Testing second-order perturbation theory for a Coulomb-plus-linear potential in two dimensions

(a) A particle in two dimensions has H = −∇² + V with V = 2r − 14/r (ħ²/2m = 1). E₀ is its lowest energy with angular momentum ℓ = 3. Let C be the energy through second order in P = 2r. First order is too high and the second-order term is negative, which suggests E₀ ≥ C. Prove or refute this.
(b) As in (a), with V = 2r − 21/r.

Bounds are rounded outwards (lower ones down, upper ones up), and in the proof C is rounded towards E₀. Gaps and percentages come from the rounded numbers as printed.

(a) Writing ψ = r³e^(3iθ)f(r) makes f a radial function in 8 dimensions, with ∇²f = f″ + 7f′/r and weight r⁷.

Without P the state is φ = e^(−2r), at energy −4. Averaging over the normalized φ², ⟨rⁿ⁺¹⟩/⟨rⁿ⟩ = (n + 8)/4, so ⟨r⟩ = 2, ⟨r²⟩ = 9/2 and ⟨r³⟩ = 45/4. Then the first order is ⟨2r⟩ = 4. The correction gφ solves −∇²g + 4g′ = 4 − 2r, and matching powers gives g = −r²/4. The second order is
  ⟨g(P − 4)⟩ = ⟨−r³/2 + r²⟩ = −45/8 + 9/2 = −9/8
so C = −4 + 4 − 9/8 = −9/8 = −1.125.

For real W(r), integrating ‖f′ + Wf‖² by parts gives H = A†A + U, with A = d/dr + W and U = V + div W − W², where div W = W′ + 7W/r (it is enough to treat f that vanish near r = 0). As A†A ≥ 0, E₀ ≥ inf U, and a number lies under U if the difference can be written with no negative term. With W = a, U = 2r − a² + (7a − 14)/r, and inf U is largest near a = 2.54. For W = 5/2,
  div W = 35/(2r) and W² = 25/4
  U = 2r − 25/4 + 7/(2r)
  r(U + 1) = 2r² − 21r/4 + 7/2 = 2(r − 21/16)² + 7/128 ≥ 0
so E₀ ≥ −1. That exceeds C, so the claim is true here.

Upper bound. The mean energy of any trial state is at least E₀. Take f = φ = √r·e^(−3r), so that f′/φ = 1/(2r) − 3. Averaging over the normalized φ², ⟨rⁿ⁺¹⟩/⟨rⁿ⟩ = (n + 9)/6, so ⟨1/r²⟩ = 9/14, ⟨1/r⟩ = 3/4 and ⟨r⟩ = 3/2. Then
  kinetic = ⟨9 − 3/r + 1/(4r²)⟩ = 9 − 9/4 + 9/56 = 387/56
  potential = ⟨2r − 14/r⟩ = 3 − 21/2 = −15/2
and E₀ ≤ 387/56 − 15/2 = −33/56 < −0.589.

So −1.000 ≤ E₀ ≤ −0.589, a gap of 6.2% of the kinetic energy (6.68). Numerically (uncertified) E₀ ≈ −0.5982. On the same scale the lower bound misses it by 6.0%, and the upper by 0.14%. C = −1.125 lies below the numerical E₀ by 7.9% of that scale.

(b) Without P the state is φ = e^(−3r), at energy −9. Averaging over the normalized φ², ⟨rⁿ⁺¹⟩/⟨rⁿ⟩ = (n + 8)/6, so ⟨r⟩ = 4/3, ⟨r²⟩ = 2 and ⟨r³⟩ = 10/3. Then the first order is ⟨2r⟩ = 8/3. The correction gφ solves −∇²g + 6g′ = 8/3 − 2r, and matching powers gives g = −r²/6. The second order is
  ⟨g(P − 8/3)⟩ = ⟨−r³/3 + 4r²/9⟩ = −10/9 + 8/9 = −2/9
so C = −9 + 8/3 − 2/9 = −59/9 < −6.555.

Let E₁ be the next level in this sector. The Coulomb potential V₀ = −28/r has levels eₙ = −784/(2n + 7)². Since
  r(V − V₀ − 37/5) = 2r² − 37r/5 + 7 = 2(r − 37/20)² + 31/200 ≥ 0
min–max gives E₁ ≥ −784/81 + 37/5 = −923/405 > −5/2. If E₁ ≥ ρ, then (H − E₀)(H − ρ) ≥ 0, so a state of mean energy η < ρ and variance σ² gives Temple's bounds η − σ²/(ρ − η) ≤ E₀ ≤ η.

For f = φ = e^(−10r/3), (H + 100/9)f = (2r + 7/(3r))φ. Averaging over the normalized φ², ⟨rⁿ⁺¹⟩/⟨rⁿ⟩ = 3(n + 8)/20, so ⟨1/r²⟩ = 200/189, ⟨1/r⟩ = 20/21, ⟨r⟩ = 6/5 and ⟨r²⟩ = 81/50. Then
  (f, (H + 100/9)f) = ⟨2r + 7/(3r)⟩ = 12/5 + 20/9 = 208/45
  ‖(H + 100/9)f‖² = ⟨4r² + 28/3 + 49/(9r²)⟩ = 162/25 + 28/3 + 1400/243 = 131066/6075
so η = −100/9 + 208/45 = −292/45 and σ² = 131066/6075 − (208/45)² = 1274/6075. Thus E₀ ≥ −292/45 − (1274/6075)/(−5/2 + 292/45) > −6.542. That exceeds C, so the claim is true here.

So −6.542 ≤ E₀ ≤ −6.488, a gap of 0.48% of the kinetic energy (11.2). Numerically (uncertified) E₀ ≈ −6.5034. On the same scale the lower bound misses it by 0.34%, and the upper by 0.14%. C ≈ −6.5556 lies below the numerical E₀ by 0.47% of that scale.